Ground-state phase diagram of the 3-state Potts model on the square-octagon lattice

The infinite square-octagon lattice consists of the integer points (x, y) with exactly one coordinate divisible by 3, with metric R² = x² + y². Each site has one of 3 colours s, and H = Σ J δ(sᵢ, sⱼ), counting each pair once, with couplings labelled by symmetry class.

class | R² | example | pairs per site
1 | 1 | (1,0) to (2,0) | 1/2
2 | 2 | (1,0) to (0,1) | 1
6 | 9 | (−2,0) to (1,0) | 1

Bound the ground-state energy per site, E₀, for all real J₁, J₂ and J₆.

With spatial averages P = ⟨δ(sᵢ, sⱼ)⟩, the energy per site is E = (1/2)J₁P₁ + J₂P₂ + J₆P₆. An inequality that holds in every state of a small cluster can be averaged over all the cluster's symmetry images. That makes it a linear constraint on these moments in any configuration, periodic or not. Below, a, b, c, … are the values on a cluster's sites, in order, and brackets give the classes of their pairs.

On the 4-site cluster a (2,0), b (1,0), c (0,1), d (−1,0) [ab in class 1; bc, cd in 2; da in 6], one of a = b, b = c, c = d, d ≠ a must fail. Their failure rates obey (1 − P₁) + 2(1 − P₂) + (P₆) ≥ 1, or L₁ = 2 − P₁ − 2P₂ + P₆ ≥ 0.
On the 4-site cluster a (1,0), b (0,1), c (−1,0), d (2,0) [da in 1; ab, bc in 2; cd in 6], one of a = b, b = c, c = d, d ≠ a must fail. Their failure rates obey 2(1 − P₂) + (1 − P₆) + (P₁) ≥ 1, or L₂ = 2 + P₁ − 2P₂ − P₆ ≥ 0.
On (−1,0), (1,0), (2,0) [bc in 1; ab in a further class 3, with R² = 4; ac in 6], weights 1, −1, 1 give ⟨Σ N²⟩ = 3 − 2P₁ + 2P₆ − 2P₃ ≥ 1, or 1 − P₁ + P₆ − P₃ ≥ 0. Here N is the total weight of the sites of one colour, and 3 integers with a given sum have the least Σ N² when as equal as possible. On the square a (0,−1), b (−1,0), c (1,0), d (0,1) [ab, ac, bd, cd in 2; ad, bc in 3], unit weights give ⟨Σ N²⟩ = 4 + 8P₂ + 4P₃ ≥ 4+1+1, or −1 + 4P₂ + 2P₃ ≥ 0. Adding these two with weights 2 and 1 cancels P₃ and leaves L₃ = 1 − 2P₁ + 4P₂ + 2P₆ ≥ 0.
On (−1,0), (1,0), (2,0) [bc in 1; ab in 3; ac in 6], weights −1, 1, 1 give ⟨Σ N²⟩ = 3 + 2P₁ − 2P₆ − 2P₃ ≥ 1, or 1 + P₁ − P₆ − P₃ ≥ 0. On the square a (0,−1), b (−1,0), c (1,0), d (0,1) [ab, ac, bd, cd in 2; ad, bc in 3], unit weights give ⟨Σ N²⟩ = 4 + 8P₂ + 4P₃ ≥ 4+1+1, or −1 + 4P₂ + 2P₃ ≥ 0. Adding these two with weights 2 and 1 cancels P₃ and leaves L₄ = 1 + 2P₁ + 4P₂ − 2P₆ ≥ 0.

These, with the obvious P₁ ≥ 0, 1 − P₁ ≥ 0, P₂ ≥ 0, P₆ ≥ 0 and 1 − P₆ ≥ 0, enclose a polytope with 12 vertices. As E is linear, its least value at a vertex bounds E₀ from below.

vertex | k with Lₖ = 0 | P₁ | P₂ | P₆ | E
I | 1, 2 | 1 | 1 | 1 | (J₁ + 2J₂ + 2J₆)/2
II | – | 1 | 0 | 1 | (J₁ + 2J₆)/2
III | 4 | 1/2 | 0 | 1 | (J₁ + 4J₆)/4
IV | 2 | 0 | 1/2 | 1 | (J₂ + 2J₆)/2
V | 4 | 0 | 1/4 | 1 | (J₂ + 4J₆)/4
VI | 1 | 1 | 1/2 | 0 | (J₁ + J₂)/2
VII | 3 | 1 | 1/4 | 0 | (2J₁ + J₂)/4
VIII | 3 | 1 | 0 | 1/2 | (J₁ + J₆)/2
IX | 1, 2 | 0 | 1 | 0 | J₂
X | 4 | 0 | 0 | 1/2 | J₆/2
XI | – | 0 | 0 | 0 | 0
XII | 3 | 1/2 | 0 | 0 | J₁/4

Periodic structures realize these:
I: colour 1 everywhere.
II: colour 1 where x ≡ 0 mod 3; otherwise colour 2 (4-site cell).
III: colour 1 where y ≡ 2 mod 3; colour 2 for 1; otherwise colour 3 (4-site cell).
IV: colour 1 where x + y ≡ 1 mod 3; otherwise colour 2 (4-site cell).
V: colour 1 at (0,1); colour 2 at (1,0); otherwise colour 3, with periods (3,0), (0,3) (4-site cell).
VI: colour 1 where x − y ≡ 1, 2 mod 6; otherwise colour 2 (8-site cell).
VII: colour 1 at (0,1), (0,2); colour 2 at (1,0), (2,0); otherwise colour 3, with periods (3,3), (3,−3) (8-site cell).
VIII: colour 1 where x + 3y ≡ 1, 2 mod 6; colour 2 for 4, 5; otherwise colour 3 (8-site cell).
IX: colour 1 where x + y ≡ 0 mod 2; otherwise colour 2 (8-site cell).
X: colour 1 where 2x + 3y ≡ 1, 2 mod 6; colour 2 for 0, 4; otherwise colour 3 (8-site cell).
XI: colour 1 where 3x + y ≡ 0 mod 6; colour 2 for 1, 5; otherwise colour 3 (8-site cell).
XII: colour 1 where x + 2y ≡ 1, 8 mod 9; colour 2 for 5, 7; otherwise colour 3 (12-site cell).

As all 12 are realized, the bound is always exact. A realized vertex is a ground state wherever no adjacent vertex (in brackets) is lower, for example:
VI: J₂ + 2J₆ ≥ 0 (I), J₂ ≤ 0 (VII), J₂ ≥ J₁ (IX).
VII: J₂ ≥ 0 (VI), 2J₆ ≥ J₂ (VIII), J₁ + J₂ ≤ 0 (XII).
VIII: J₆ ≥ 0 (II), J₂ ≥ 2J₆ (VII), J₁ + 2J₆ ≤ 0 (XII).
IX: J₁ + 2J₆ ≥ 0 (I), 2J₆ ≥ J₂ (IV), J₁ ≥ J₂ (VI), J₂ ≤ 0 (XI).
X: J₁ + 2J₆ ≥ 0 (III), J₂ + 2J₆ ≥ 0 (V), J₆ ≤ 0 (XI).
XI: J₂ ≥ 0 (IX), J₆ ≥ 0 (X), J₁ ≥ 0 (XII).
XII: J₁ + J₂ ≥ 0 (VII), J₁ + 2J₆ ≥ 0 (VIII), J₁ ≤ 0 (XI).

The last table starts from the box in which each moment has its own range, and admits the Lₖ by cluster size. It counts the region's vertices and those that a structure realizes. The searches whose results were kept took 0.05 s, with candidate clusters and inequalities already listed.

inequalities | vertices | realized | relative volume
none | 8 | 4 | 1.23
up to 4 sites | 12 | 12 | 1.00